Order of two Bloch levels at Γ in a tetragonal lattice with space group P4nc

A particle in the infinite continuum has H = −∇² + V, with

V = −0.4 C₁ − 0.4 C₂ + 0.5 C₃
C₁ = cos x cos z + cos y cos z
C₂ = sin 2x sin y − sin x sin 2y
C₃ = cos 2x cos y sin z + cos x cos 2y sin z

The coordinates are the phases bᵢ·r of the cell's reciprocal basis, so ∇² = ∂x² + ∂y² + 0.75∂z², with energies in units of ħ²b₁²/2m. Reciprocal vectors G = (h, j, l) have integer entries, and |G|² = h² + j² + 0.75l².

At Bloch vector k = (0, 0, 0), sector A is even under (x, y, z) → (−x + π, y + π, z + π), and odd under (x + π, −y + π, z + π). Sector B is even under (y + π, x + π, z + π), and odd under (−x + π, y + π, z + π). Bound their lowest levels, E_A and E_B, and Δ = E_B − E_A.

Bounds are rounded outwards (lower ones down, upper ones up). Percentages, and bounds on Δ for this V, come from the printed numbers.

Term by term V ≥ −(0.4×2 + 0.4×2 + 0.5×2) = −2.6, and subdividing the cell proves V ≥ v = −1.29.

Sector A has symmetrized waves of kinetic energy 1, 1.75, 1.75, …, of which 27 are needed.

function | kinetic energy t | mean square
f₁ = sin x | 1 | 1/2
f₂ = sin y cos z | 1.75 | 1/4
f₃ = cos x sin y | 2 | 1/4
f₄ = sin x cos y sin z | 2.75 | 1/8
f₅ = sin x cos y cos z | 2.75 | 1/8
f₆ = sin x sin 2z | 4 | 1/4
f₇ = sin x cos 2z | 4 | 1/4
f₈ = sin 2y | 4 | 1/2
f₉ = sin 2x cos z | 4.75 | 1/4
f₁₀ = sin 2x cos y | 5 | 1/4
f₁₁ = sin x cos 2y | 5 | 1/4
f₁₂ = cos 2x sin y cos z | 5.75 | 1/8
f₁₃ = cos x sin 2y cos z | 5.75 | 1/8
f₁₄ = cos 2x sin 2y | 8 | 1/4
f₁₅ = sin 2x cos y sin 2z | 8 | 1/8
f₁₆ = sin 2x cos y cos 2z | 8 | 1/8
f₁₇ = sin x cos 2y sin 2z | 8 | 1/8
f₁₈ = sin x cos 2y cos 2z | 8 | 1/8
f₁₉ = sin 2x cos 2y sin z | 8.75 | 1/8
f₂₀ = sin 3y cos z | 9.75 | 1/4
f₂₁ = cos 3x sin y | 10 | 1/4
f₂₂ = sin 3x cos y sin z | 10.75 | 1/8
f₂₃ = sin 3x sin 2z | 12 | 1/4
f₂₄ = cos 3x sin 2y cos z | 13.75 | 1/8
f₂₅ = cos 2x sin 3y cos z | 13.75 | 1/8
f₂₆ = sin 3x cos 2y sin 2z | 16 | 1/8
f₂₇ = sin 2x cos 3y sin 2z | 16 | 1/8

C₁f₁ = f₅ + (1/2) f₉
C₂f₁ = (1/2) f₃ − (1/2) f₈ + (1/2) f₁₄ − (1/2) f₂₁
C₃f₁ = −(1/2) f₄ + (1/2) f₁₉ + (1/2) f₂₂
Vf₁ = −0.2 f₃ − 0.25 f₄ − 0.4 f₅ + 0.2 f₈ − 0.2 f₉ − 0.2 f₁₄ + 0.25 f₁₉ + 0.2 f₂₁ + 0.25 f₂₂
C₁f₅ = (1/4) f₁ + (1/4) f₇ + (1/4) f₁₀ + (1/4) f₁₁ + (1/4) f₁₆ + (1/4) f₁₈
C₂f₅ = −(1/4) f₂ + (1/4) f₁₂ + (1/4) f₁₃ − (1/4) f₂₀ − (1/4) f₂₄ + (1/4) f₂₅
C₃f₅ = −(1/8) f₆ + (1/8) f₁₅ − (1/8) f₁₇ + (1/8) f₂₃ + (1/8) f₂₆ + (1/8) f₂₇
Vf₅ = −0.1 f₁ + 0.1 f₂ − 0.0625 f₆ − 0.1 f₇ − 0.1 f₁₀ − 0.1 f₁₁ − 0.1 f₁₂ − 0.1 f₁₃ + 0.0625 f₁₅ − 0.1 f₁₆ − 0.0625 f₁₇ − 0.1 f₁₈ + 0.1 f₂₀ + 0.0625 f₂₃ + 0.1 f₂₄ − 0.1 f₂₅ + 0.0625 f₂₆ + 0.0625 f₂₇

So f₁ has energy θ = 1, and squared couplings (after normalization) w₃ = 0.2²/2 = 0.02, w₄ = 0.25²/4 = 0.015625, w₅ = 0.4²/4 = 0.04, w₈ = 0.2² = 0.04, w₉ = 0.2²/2 = 0.02, w₁₄ = 0.2²/2 = 0.02, w₁₉ = 0.25²/4 = 0.015625, w₂₁ = 0.2²/2 = 0.02 and w₂₂ = 0.25²/4 = 0.015625. Orthogonal to f₁ and f₅, H ≥ t + v ≥ 1.75 − 1.29 = 0.46. So E = 0.45 is a lower bound if the Schur complement of H − E on f₁ and f₅ is nonnegative. Each other function lowers that by at most the product of its couplings over t + v − E, which leaves 1/2 × [[a, b], [b, c]], with
a = 0.55 − 0.02/0.26 − 0.015625/1.01 − 0.04/2.26 − 0.02/3.01 − 0.02/6.26 − 0.015625/7.01 − 0.02/8.26 − 0.015625/9.01 ≥ 0.4236
c = 0.575 − 0.005/0.01 − (89/12800)/2.26 − 0.01/3.26 − 0.005/4.01 − (89/12800)/6.26 − 0.005/8.01 − (1/512)/10.26 − 0.005/12.01 − (1/512)/14.26 ≥ 0.0651
b = −0.1
As a > 0 and ac ≥ b², E_A ≥ 0.45. From above, f₁ + u f₅ has energy (1 − 0.2 u + 0.6875 u²)/(1 + 0.25 u²), and u = 0.23 gives E_A ≤ 0.978.

Sector B starts at t = 1, 2, 4, …, of which 13 are needed.

function | t | mean square
g₁ = cos x − cos y | 1 | 1
g₂ = sin x sin y | 2 | 1/4
g₃ = cos 2x cos z − cos 2y cos z | 4.75 | 1/2
g₄ = cos 2x sin z − cos 2y sin z | 4.75 | 1/2
g₅ = cos 2x cos y − cos x cos 2y | 5 | 1/2
g₆ = sin 2x sin y cos z + sin x sin 2y cos z | 5.75 | 1/4
g₇ = sin 2x sin y sin z + sin x sin 2y sin z | 5.75 | 1/4
g₈ = sin 2x sin 2y | 8 | 1/4
g₉ = cos 3x − cos 3y | 9 | 1
g₁₀ = sin 3x sin y + sin x sin 3y | 10 | 1/2
g₁₁ = cos 3x cos y sin z − cos x cos 3y sin z | 10.75 | 1/4
g₁₂ = cos 3x cos 2y − cos 2x cos 3y | 13 | 1/2
g₁₃ = sin 3x sin 2y sin z + sin 2x sin 3y sin z | 13.75 | 1/4

C₁g₁ = (1/2) g₃
C₂g₁ = g₂ − g₈ + (1/2) g₁₀
C₃g₁ = −(1/2) g₄ + (1/2) g₁₁
Vg₁ = −0.4 g₂ − 0.2 g₃ − 0.25 g₄ + 0.4 g₈ − 0.2 g₁₀ + 0.25 g₁₁
C₁g₂ = (1/2) g₆
C₂g₂ = (1/4) g₁ + (1/4) g₅ − (1/4) g₉ + (1/4) g₁₂
C₃g₂ = −(1/4) g₇ + (1/4) g₁₃
Vg₂ = −0.1 g₁ − 0.1 g₅ − 0.2 g₆ − 0.125 g₇ + 0.1 g₉ − 0.1 g₁₂ + 0.125 g₁₃

Here θ = 1, and w₂ = 0.4²/4 = 0.04, w₃ = 0.2²/2 = 0.02, w₄ = 0.25²/2 = 0.03125, w₈ = 0.4²/4 = 0.04, w₁₀ = 0.2²/2 = 0.02 and w₁₁ = 0.25²/4 = 0.015625. Keeping g₁ and g₂, with E = 0.929 below 4 − 1.29:
a = 0.071 − 0.05125/2.531 − 0.04/5.781 − 0.02/7.781 − 0.015625/8.531 ≥ 0.0394
c = 0.26775 − 0.005/2.781 − (89/6400)/3.531 − 0.01/6.781 − 0.005/10.781 − (1/256)/11.531 ≥ 0.2597
b = −0.1
As a > 0 and ac ≥ b², E_B ≥ 0.929. From above, g₁ + u g₂ has energy (1 − 0.2 u + 0.5 u²)/(1 + 0.25 u²), and u = 0.39 gives E_B ≤ 0.962.

So far −0.049 ≤ Δ ≤ 0.512, which leaves the order open. Now let P project on a sector's n functions of least kinetic energy, listed above or not. Ritz's upper bound ignores the rest. Schur's lower bound keeps the couplings to them, but lowers V to −1.29 among them. Aronszajn's lowers W = V + 1.29 ≥ 0 to WP(PWP)⁻¹PW, and also bounds the second level, which Temple's inequality needs.

sector | n | Ritz (upper) | Schur | Aronszajn | Temple | (upper − best lower)/splitting | time
A | 1 | 1.00 | 0.45 | 0.45 | no bound | 3624% | 8 ms
A | 3 | 1.00 | 0.60 | 0.65 | no bound | 2306% | 9 ms
A | 9 | 0.938 | 0.918 | 0.918 | 0.785 | 132% | 9 ms
A | 21 | 0.932 | 0.921 | 0.921 | 0.817 | 72% | 8 ms
A | 49 | 0.92311 | 0.92292 | 0.92292 | 0.91977 | 1.3% | 19 ms
A | 111 | 0.9229482 | 0.9229461 | 0.9229461 | 0.9228720 | 0.014% | 48 ms
A | 245 | 0.92294626 | 0.92294625 | 0.92294625 | 0.92294603 | 6.6×10⁻⁵% | 0.2 s
B | 1 | 1.00 | 0.60 | 0.62 | −1.10 | 2504% | 4 ms
B | 4 | 0.962 | 0.929 | 0.930 | 0.837 | 211% | 4 ms
B | 9 | 0.949 | 0.936 | 0.936 | 0.873 | 86% | 4 ms
B | 20 | 0.93827 | 0.93810 | 0.93810 | 0.93652 | 1.1% | 6 ms
B | 44 | 0.938141 | 0.938122 | 0.938122 | 0.937855 | 0.13% | 9 ms
B | 98 | 0.93812360 | 0.93812332 | 0.93812332 | 0.93811640 | 0.0018% | 23 ms

Hence 0.01517706 ≤ Δ ≤ 0.01517735, and A is lower. Among all the levels at this k (uncertified), E_A is shared by bands 4 and 5 and E_B is band 6.

First-order perturbation theory gives Δ = 0, missing the splitting. Second order gives 1 − 0.02/1 − 0.055625/1.75 − 0.04/3 − 0.02/3.75 − 0.02/7 − 0.015625/7.75 − 0.02/9 − 0.015625/9.75 ≈ 0.92085 for A, which is provably too low, by about 14% of |Δ|. For B it gives 1 − 0.04/1 − 0.05125/3.75 − 0.04/7 − 0.02/9 − 0.015625/9.75 ≈ 0.93679, which is provably too low, by about 8.8% of |Δ|.

By Hellmann–Feynman, ⟨C⟩ is a level's slope in that term's amplitude. Every term has mean 0 in f₁ and g₁. The means in the converged states are uncertified, and the last column is proved.

term | mean in state A | in state B | Δ without the term
C₁ | 0.13 | 0.03 | [−0.00619, −0.00618]
C₂ | 0.18 | 0.23 | [0.0251, 0.0252]
C₃ | −0.05 | −0.04 | [0.0128, 0.0129]

Removing C₁ reverses the order.